Slicing a valley into transverse oscillators

(a) A particle in two dimensions has H = −∇² + V with V = x⁴ + 4x³ + (x⁴/4)y² (ħ²/2m = 1). E₀ is its lowest energy. Bound E₀ from below by solving for y at fixed x, and from above by a trial state.
(b) As in (a), with V = x⁴ + 4x³ + 4x⁴y².
(c) As in (a), with V = x⁴ + 4x³ + 16x⁴y².

Bounds are rounded outwards (lower ones down, upper ones up). Gaps and percentages come from the rounded numbers as printed.

(a) At fixed x the y oscillator has energy at least x²/2. So E₀ is at least the lowest level of a particle on the line, for which now V = x⁴ + 4x³ + x²/2. For real W(x), integrating ‖ψ′ + Wψ‖² by parts gives H = A†A + U, with A = d/dx + W and U = V + W′ − W². As A†A ≥ 0, E₀ ≥ inf U, and a number lies under U if the difference can be written with no negative term.

With W = ax², U = (1 − a²)x⁴ + 4x³ + x²/2 + 2ax, and inf U is largest near a = −0.0404. For W = −x²/10,
  W′ = −x/5 and W² = x⁴/100
  U = 99x⁴/100 + 4x³ + x²/2 − x/5
  U + 114/5 = 99x⁴/100 + 4x³ + x²/2 − x/5 + 114/5 = (99/100)(x² + 200x/99 − 8/3)² + (8611/4950)(x + 25905/8611)² + 6993/430550 ≥ 0
so E₀ ≥ −114/5 = −22.8.

With W = bx² + a, U = (1 − b²)x⁴ + 4x³ + (1/2 − 2ab)x² + 2bx − a², and inf U is largest near a = 4.41 and b = −0.547. For W = 87/20 − 11x²/20,
  W′ = −11x/10 and W² = 121x⁴/400 − 957x²/200 + 7569/400
  U = 279x⁴/400 + 4x³ + 1057x²/200 − 11x/10 − 7569/400
  U + 157/8 = (x + 3)²[(279/400)(x − 37/279)² + 5413/181350] + (49/650)(x + 29/14)² ≥ 0
so E₀ ≥ −157/8 = −19.625.

With W = kx² + bx + a, U = (1 − k²)x⁴ + (4 − 2bk)x³ + (−2ak − b² + 1/2)x² + (2k − 2ab)x + b − a², and inf U is largest near a = 3.36, b = −1.54 and k = −0.951. For W = −19x²/20 − 153x/100 + 337/100,
  W′ = −19x/10 − 153/100 and W² = 361x⁴/400 + 2907x³/1000 − 40621x²/10000 − 51561x/5000 + 113569/10000
  U = 39x⁴/400 + 1093x³/1000 + 45621x²/10000 + 42061x/5000 − 128869/10000
  U + 299/16 = (39/400)(x² + 1093x/195 + 23/3)² + (19/4875)(x + 793/190)² + 1781/950000 ≥ 0
so E₀ ≥ −299/16 > −18.688.

Upper bound, in the plane. Under ψ², let x and y be independent Gaussians with variances α and β, and means x₀ and 0. The Gaussian has ⟨H⟩ = 1/(4α) + 1/(4β) + x₀⁴ + 4x₀³ + 6x₀²α + 12x₀α + 3α² + β(x₀⁴/4 + 3x₀²α/2 + 3α²/4), and α = 1/8, β = 1/8 and x₀ = −17/6 give E₀ ≤ 2 + 2 − 128141/5184 + 365539/165888 < −18.515.

So −18.688 ≤ E₀ ≤ −18.515, a gap of 2.1% of the zero-point energy (8.37). Numerically (uncertified) E₀ ≈ −18.6320. On the same scale the lower bounds −22.800, −19.625 and −18.688 miss it by 50%, 12% and 0.67%, and the upper by 1.4%. The problem on the line has its level near −18.6741, so slicing causes 75% of the best lower bound's miss.

(b) At fixed x the y oscillator has energy at least 2x². So E₀ is at least the lowest level of a particle on the line, for which now V = x⁴ + 4x³ + 2x².

With W = ax², U = (1 − a²)x⁴ + 4x³ + 2x² + 2ax, and inf U is largest near a = −0.0553. For W = −x²/10,
  W′ = −x/5 and W² = x⁴/100
  U = 99x⁴/100 + 4x³ + 2x² − x/5
  U + 56/5 = 99x⁴/100 + 4x³ + 2x² − x/5 + 56/5 = (99/100)(x² + 200x/99 − 5/3)² + (1247/990)(x + 3201/1247)² + 749/4988 ≥ 0
so E₀ ≥ −56/5 = −11.2.

With W = bx² + a, U = (1 − b²)x⁴ + 4x³ + (2 − 2ab)x² + 2bx − a², and inf U is largest near a = 2.94 and b = −0.471. For W = 44/15 − 7x²/15,
  W′ = −14x/15 and W² = 49x⁴/225 − 616x²/225 + 1936/225
  U = 176x⁴/225 + 4x³ + 1066x²/225 − 14x/15 − 1936/225
  U + 131/15 = (176/225)(x² + 225x/88 − 1/4)² + (1/72)(x + 12/5)² + 3x²/2200 ≥ 0
so E₀ ≥ −131/15 > −8.74.

With W = kx² + bx + a, U = (1 − k²)x⁴ + (4 − 2bk)x³ + (−2ak − b² + 2)x² + (2k − 2ab)x + b − a², and inf U is largest near a = 1.87, b = −1.70 and k = −0.962. For W = −24x²/25 − 169x/100 + 187/100,
  W′ = −48x/25 − 169/100 and W² = 576x⁴/625 + 2028x³/625 − 7343x²/10000 − 31603x/5000 + 34969/10000
  U = 49x⁴/625 + 472x³/625 + 27343x²/10000 + 22003x/5000 − 51869/10000
  U + 196/25 = (x + 9/4)²[(49/625)(x + 503/196)² + 383/156800] + (1/128)(x + 37/20)² ≥ 0
so E₀ ≥ −196/25 = −7.84.

Upper bound, in the plane. The Gaussian has ⟨H⟩ = 1/(4α) + 1/(4β) + x₀⁴ + 4x₀³ + 6x₀²α + 12x₀α + 3α² + β(4x₀⁴ + 24x₀²α + 12α²), and α = 3/20, β = 1/25 and x₀ = −12/5 give E₀ ≤ 5/3 + 25/4 − 211869/10000 + 384291/62500 < −7.12.

So −7.84 ≤ E₀ ≤ −7.12, a gap of 3.8% of the zero-point energy (19.2). Numerically (uncertified) E₀ ≈ −7.753. On the same scale the lower bounds −11.20, −8.74 and −7.84 miss it by 18%, 5.1% and 0.45%, and the upper by 3.3%. The problem on the line has its level near −7.828, so slicing causes 86% of the best lower bound's miss.

(c) At fixed x the y oscillator has energy at least 4x². So E₀ is at least the lowest level of a particle on the line, for which now V = x⁴ + 4x³ + 4x².

With W = ax, U = x⁴ + 4x³ + (4 − a²)x² + a, and inf U is largest near a = 0.124. For W = x/3,
  W′ = 1/3 and W² = x²/9
  U = x⁴ + 4x³ + 35x²/9 + 1/3
  U + 1/6 = x⁴ + 4x³ + 35x²/9 + 1/2 = (x² + 2x − 1/10)² + (4/45)(x + 9/4)² + 1/25 ≥ 0
so E₀ ≥ −1/6 > −0.17.

Upper bound, in the plane. The Gaussian has ⟨H⟩ = 1/(4α) + 1/(4β) + x₀⁴ + 4x₀³ + 6x₀²α + 12x₀α + 3α² + β(16x₀⁴ + 96x₀²α + 48α²), and α = 1/6, β = 1/3 and x₀ = −1/6 give E₀ ≤ 3/2 + 3/4 − 311/1296 + 145/243 = 10135/3888 < 2.61.

So −0.17 ≤ E₀ ≤ 2.61, a gap of 9.8% of the zero-point energy (28.4). Numerically (uncertified) E₀ ≈ 1.440. On the same scale the lower bound misses it by 5.7%, and the upper by 4.1%. The problem on the line has its level near 1.138, so slicing causes 19% of the best lower bound's miss.